Exactly solvable pieces for the spin-3/2 Heisenberg model on the J₁–J₂–J₃ square lattice, J = (1, 1/2, 1)

Spins 3/2 sit on the infinite J₁–J₂–J₃ square lattice. Its 2D cell has one site (A), and A(1,0) is A shifted by (1,0) cells. Each cell's six bonds form three symmetry classes:
class 1, J₁ = 1: A–A(1,0), A–A(0,1) (first neighbours, making a connected net)
class 2, J₂ = 1/2: A–A(1,1), A–A(1,−1) (second neighbours, making separate nets)
class 3, J₃ = 1: A–A(2,0), A–A(0,2) (third neighbours, making separate nets)
H = Σ J Sᵢ·Sⱼ counts each bond once, with ħ = 1. Bound the ground-state energy per site, e.

Decimal bounds are rounded outwards (lower ones down, upper ones up). Gaps and percentages come from the printed numbers.

Let cₖ be the mean of ⟨S·S⟩ over class k. The classes have 2, 2 and 2 bonds per site, so e = 2c₁ + c₂ + 2c₃. An operator inequality on a small piece, averaged over its symmetry copies, constrains c₁, c₂ and c₃ in any state. Minimizing e under such constraints gives a lower bound. A piece's sites are numbered as listed, and a sum of spins shares its letter with its quantum number.

Single bonds allow −15/4 ≤ c₁, c₂, c₃ ≤ 9/4, so e ≥ −75/4, with the optimum c = (−15/4, −15/4, −15/4).

Stars.
(a) On the eight-arm star {A, A(1,0), A(−1,0), A(0,1), A(0,−1), A(2,0), A(−2,0), A(0,2), A(0,−2)}, K = S₂+…+S₉ and T = S₁+K give S₁·K = (1/2)T(T+1) − (1/2)K(K+1) − 15/8, with minimum −39/2 at (K, T) = (12, 21/2) (next −18 at (11, 19/2), then −33/2 at (10, 17/2)). Its bonds 1–2, 1–3, 1–4, 1–5 (class 1) and 1–6, 1–7, 1–8, 1–9 (class 3) give 4c₁ + 4c₃ ≥ −39/2, which the last optimum's −30 violates.
(b) On the twelve-arm star {A, A(1,0), A(−1,0), A(0,1), A(0,−1), A(2,0), A(−2,0), A(1,1), A(1,−1), A(−1,1), A(−1,−1), A(0,2), A(0,−2)}, K = S₂+…+S₁₃ and T = S₁+K give S₁·K = (1/2)T(T+1) − (1/2)K(K+1) − 15/8, with minimum −57/2 at (K, T) = (18, 33/2) (next −27 at (17, 31/2), then −51/2 at (16, 29/2)). Its four class-1, four class-2 and four class-3 bonds give 4c₁ + 4c₂ + 4c₃ ≥ −57/2, which the last optimum's −45 violates.
By (a) and (b), e = (1/4)(4c₁ + 4c₃) + (1/4)(4c₁ + 4c₂ + 4c₃) ≥ −39/8 − 57/8 = −12, now at c = (−9/4, −9/4, −21/8).

Simplices.
(c) On the triangle {A, A(1,0), A(−1,0)}, T = S₁+S₂+S₃ gives S₁·S₂ + S₁·S₃ + S₂·S₃ = (1/2)T(T+1) − 45/8, with minimum −21/4 at T = 1/2 (next −15/4 at 3/2, then −5/4 at 5/2). Its bonds 1–2, 1–3 (class 1) and 2–3 (class 3) give 2c₁ + c₃ ≥ −21/4, which the last optimum's −57/8 violates.
(d) On the 5-site simplex {A, A(1,0), A(−1,0), A(0,1), A(0,−1)}, T = S₁+…+S₅ gives (the sum of all pairs' products among S₁, S₂, S₃, S₄, S₅) = (1/2)T(T+1) − 75/8, with minimum −9 at T = 1/2 (next −15/2 at 3/2, then −5 at 5/2). Its bonds 1–2, 1–3, 1–4, 1–5 (class 1), 2–4, 2–5, 3–4, 3–5 (class 2) and 2–3, 4–5 (class 3) give 4c₁ + 4c₂ + 2c₃ ≥ −9, which the last optimum's −93/4 violates.
The new optimum also rests on a piece of an earlier kind.
(e) On the four-arm star {A, A(2,0), A(−2,0), A(0,2), A(0,−2)}, K = S₂+S₃+S₄+S₅ and T = S₁+K give S₁·K = (1/2)T(T+1) − (1/2)K(K+1) − 15/8, with minimum −21/2 at (K, T) = (6, 9/2) (next −9 at (5, 7/2), then −15/2 at (4, 5/2)). Its four bonds of class 3 give 4c₃ ≥ −21/2, which the last optimum's −21/2 just meets.
By (e), (c) and (d), e = (1/4)(4c₃) + (1/2)(2c₁ + c₃) + (1/4)(4c₁ + 4c₂ + 2c₃) ≥ −21/8 − 21/8 − 9/4 = −15/2, now at c = (−21/16, 3/8, −21/8).

Complete multipartite pieces gain nothing, as c = (−21/16, 3/8, −21/8) still satisfies all 23 inequalities kept for these pieces, which aren't listed here.

Pieces with weighted inner bonds.
(f) On the four-triangle windmill {A, A(1,0), A(2,0), A(−1,0), A(−2,0), A(0,1), A(0,2), A(0,−1), A(0,−2)}, K = S₂+S₃, L = S₄+S₅, M = S₆+S₇, N = S₈+S₉, P = K+L+M+N and T = S₁+P give 2S₁·P + S₈·S₉ + S₆·S₇ + S₄·S₅ + S₂·S₃ = T(T+1) − P(P+1) + (1/2)N(N+1) + (1/2)M(M+1) + (1/2)L(L+1) + (1/2)K(K+1) − 75/4, with minimum −30 at (K, L, M, N, P, T) = (2, 2, 2, 2, 8, 13/2), (2, 2, 2, 3, 9, 15/2), (2, 2, 3, 3, 10, 17/2), (2, 3, 3, 3, 11, 19/2) and (3, 3, 3, 3, 12, 21/2) (next −29), up to swapping like groups of sites. Its eight class-1 and four class-3 bonds, counted with their weights, give 12c₁ + 8c₃ ≥ −30, which the last optimum's −147/4 violates.
By (e), (d) and (f), e = (5/24)(4c₃) + (1/4)(4c₁ + 4c₂ + 2c₃) + (1/12)(12c₁ + 8c₃) ≥ −35/16 − 9/4 − 5/2 = −111/16, now at c = (−3/4, −3/16, −21/8).

Trial states give upper bounds.
Point the spins in a plane, and turn them by 100° and 100° per cell along the two axes. Then c₁ = (9/4)cos 100°, c₂ = (9/8)cos 0° + (9/8)cos 160° and c₃ = (9/4)cos 160°, so e ≤ −4.9421.

Each row keeps the pieces above it, except in the last column. Gaps run from the exact fractions above to the −4.9421 of the coplanar state, relative to its magnitude.
pieces added | inequalities kept for these pieces (the strongest for each left side) | e ≥ | gap | e ≥ from these and single bonds
single bonds | 6 | −18.7500 | 279% | −18.7500
stars | 22 | −12.0000 | 143% | −12.0000
simplices | 5 | −7.5000 | 52% | −8.6250
complete multipartite pieces | 23 | −7.5000 | 52% | −9.1072
pieces with weighted inner bonds | 1643 | −6.9375 | 40% | −7.0412
The last column also rests on:
  4c₃ ≥ −12, from equal weights on the square {A, A(2,2), A(2,0), A(0,2)} (opposite corners first)
  7c₁ + 4c₂ + 2c₃ ≥ −63/4, from equal weights on the complete multipartite graph of 1 + 1 + 2 + 2 sites {A, A(0,1), A(1,0), A(−1,1), A(−1,0), A(1,1)}
  8c₁ + 20c₂ + 10c₃ ≥ −75/2, from weights 5 (2–3, 2–4, 2–5, 3–4, 3–5, 4–5) and 2 (1–2, 1–3, 1–4, 1–5) on the 5-site simplex {A, A(1,0), A(−1,0), A(0,1), A(0,−1)}
  16c₁ + 22c₃ ≥ −141/2, from weights 4 (1–2, 1–3, 1–4, 1–5, 1–6, 1–7, 1–8, 1–9) and 3 (6–7, 8–9) on the 9-site piece {A, A(2,0), A(−2,0), A(0,2), A(0,−2), A(1,0), A(−1,0), A(0,1), A(0,−1)}
  for simplices, e = c₃ + (1/2)(2c₁ + c₃) + (1/4)(4c₁ + 4c₂ + 2c₃) ≥ −15/4 − 21/8 − 9/4 = −69/8
  for complete multipartite pieces, e = (1/7)(−c₂) + (5/14)(4c₃) + (2/7)(7c₁ + 4c₂ + 2c₃) ≥ −9/28 − 30/7 − 9/2 = −255/28
  for pieces with weighted inner bonds, e = (1/20)(8c₁ + 20c₂ + 10c₃) + (7/85)(12c₁ + 8c₃) + (13/340)(16c₁ + 22c₃) ≥ −15/8 − 42/17 − 1833/680 = −1197/170
Of the inequalities kept in all rows together, 1683 aren't printed above, as no bound in the table needs them.

So −6.9375 ≤ e ≤ −4.9421. The coplanar state, with c ≈ (−0.39071, 0.06785, −2.11431), leaves slack 2.0428 in (e), 3.4799 in (d) and 8.3970 in (f). Multiplied by 5/24, 1/4 and 1/12, that is 21%, 44% and 35% of the gap of 1.9954. With e ≤ −4.9421, single bonds and the lettered inequalities force −2.347 ≤ c₁ ≤ 1.246; −2.183 ≤ c₂ ≤ 1.808; −2.625 ≤ c₃ ≤ −0.230.

Varying J₂ alone also uses:
  8c₁ + 20c₂ + 10c₃ ≥ −75/2, as above
The bound is then a broken line:
J₂ | optimal c | e ≥
0 to 1 | (−3/4, −3/16, −21/8) | −27/4 − (3/8)J₂
1 to 2 | (−5/8, −5/16, −21/8) | −13/2 − (5/8)J₂